Two spinless fermions in a triple well, in one dimension

Two spinless fermions (ħ = m = 1) move in the continuum on the whole line, in the potential v(x) = −3/cosh²((x + 2)/0.75) − 3.5/cosh²(x/0.75) − 3/cosh²((x − 2)/0.75). They have the softened dipolar repulsion w(r) = 1/(r² + 0.5625)^(3/2). E is the lowest level, and E′ the second level.

Bounds, including those on v, orbital energies and Onsager's cost, are rounded outwards (lower ones down, upper ones up). Gaps come from the printed numbers.

Cutting the line at ±7 with Neumann conditions can only lower E, and v ≥ −0.001 outside. With one or two particles out there, their repulsion dropped and the rest bounded as below, the energy is at least −2.472 − 0.001 = −2.473 or −2 × 0.001 = −0.002. So a lower bound for |x| < 7 holds on the whole line, up to −2.473.

Inside the cuts, orbitals 1 to 4 have energies of at least −2.4713, −1.9414, −1.6927, −0.4737. Dropping w gives E ≥ −2.4713 − 1.9414 = −4.4127.

Onsager: w is positive definite, so the two particles with countercharges 0.4, 0.5 and 0.4 at −2, 0 and 2 have energy ≥ 0, self-terms included. In place of their repulsion, v gains 0.4w(|x + 2|) + 0.5w(|x|) + 0.4w(|x − 2|), at a cost of ½(2 + 0.4² + 0.5² + 0.4²)w(0) + 0.4w(2) + 0.16w(4) ≤ 3.090. The new levels inside the cuts give E ≥ −1.612 − 1.222 − 3.090 = −5.924, worse than dropping w.

A preliminary trial state gives E ≤ −4.27. Bazley's inequality w ≥ P[P(w + c)⁻¹P]⁻¹P − c holds for any projection P and shift c > 0. If P keeps the orbital products with energy under the cutoff −4.27 + c, all others stay at or above −4.27, and a finite matrix gives the bound. For the orbitals (1,2) alone, ⟨w⟩ ≈ 0.357 − 0.193 ≈ 0.164 would become 1/5.340 − 0.1 ≈ 0.087 at c = 0.1. The cutoff −4.17 keeps one state and gives −4.326. The best trial state's main configurations in the first eight orbitals have these uncertified weights.
orbitals | energy | in that matrix's lowest state | in the best trial state
(1,2) | −2.4713 − 1.9414 = −4.4127 | 1.0000 | 0.9819
(2,3) | −1.9414 − 1.6927 = −3.6341 | left out | 0.0135
(1,4) | −2.4713 − 0.4737 = −2.9450 | left out | 0.0021
(3,4) | −1.6927 − 0.4737 = −2.1664 | left out | 0.0019
all others | – | under 0.0005 | 0.0006

Rayleigh–Ritz with walls at ±7 gives upper bounds, and gaps are relative to w's effect, 0.141.
c | cutoff | Neumann states | lower | upper | gap | time
0.1 | −4.17 | 1 | −4.326 | −4.248 | 55% | 40 ms
1 | −3.27 | 3 | −4.283 | −4.260 | 16% | 40 ms
2 | −2.27 | 8 | −4.276 | −4.264 | 8.5% | 40 ms
5 | 0.73 | 43 | −4.2727 | −4.2712 | 1.1% | 40 ms
10 | 5.73 | 124 | −4.27225 | −4.27202 | 0.16% | 60 ms
30 | 25.73 | 437 | −4.2721933 | −4.2721881 | 0.0037% | 0.26 s
So −4.2721933 ≤ E ≤ −4.2721881. The trial state has ⟨w⟩ ≈ 0.120 and largest natural occupations 0.997, 0.997, 0.003, 0.003, with 0.624, 0.752 and 0.624 particles nearest to x = −2, 0 and 2.

The same method encloses the other states.
state | bound without w (inside the cuts) | main orbitals and weight | lower | upper | minus E
second level | −4.1640 | (1,3), 99% | −3.9992050 | −3.9991997 | [0.2729831, 0.2729936]
third level | −3.6341 | (2,3), 98% | −3.5456537 | −3.5456489 | [0.7265344, 0.7265444]

Other repulsions give:
w | E | E′ − E
0.1/(r² + 0.5625)^(3/2) | [−4.39640, −4.39639] | [0.25041, 0.25044]
0.25/(r² + 0.5625)^(3/2) | [−4.37317, −4.37316] | [0.25337, 0.25340]
0.5/(r² + 0.5625)^(3/2) | [−4.33689, −4.33687] | [0.25909, 0.25912]
1.5/(r² + 0.5625)^(3/2) | [−4.21613, −4.21611] | [0.28933, 0.28937]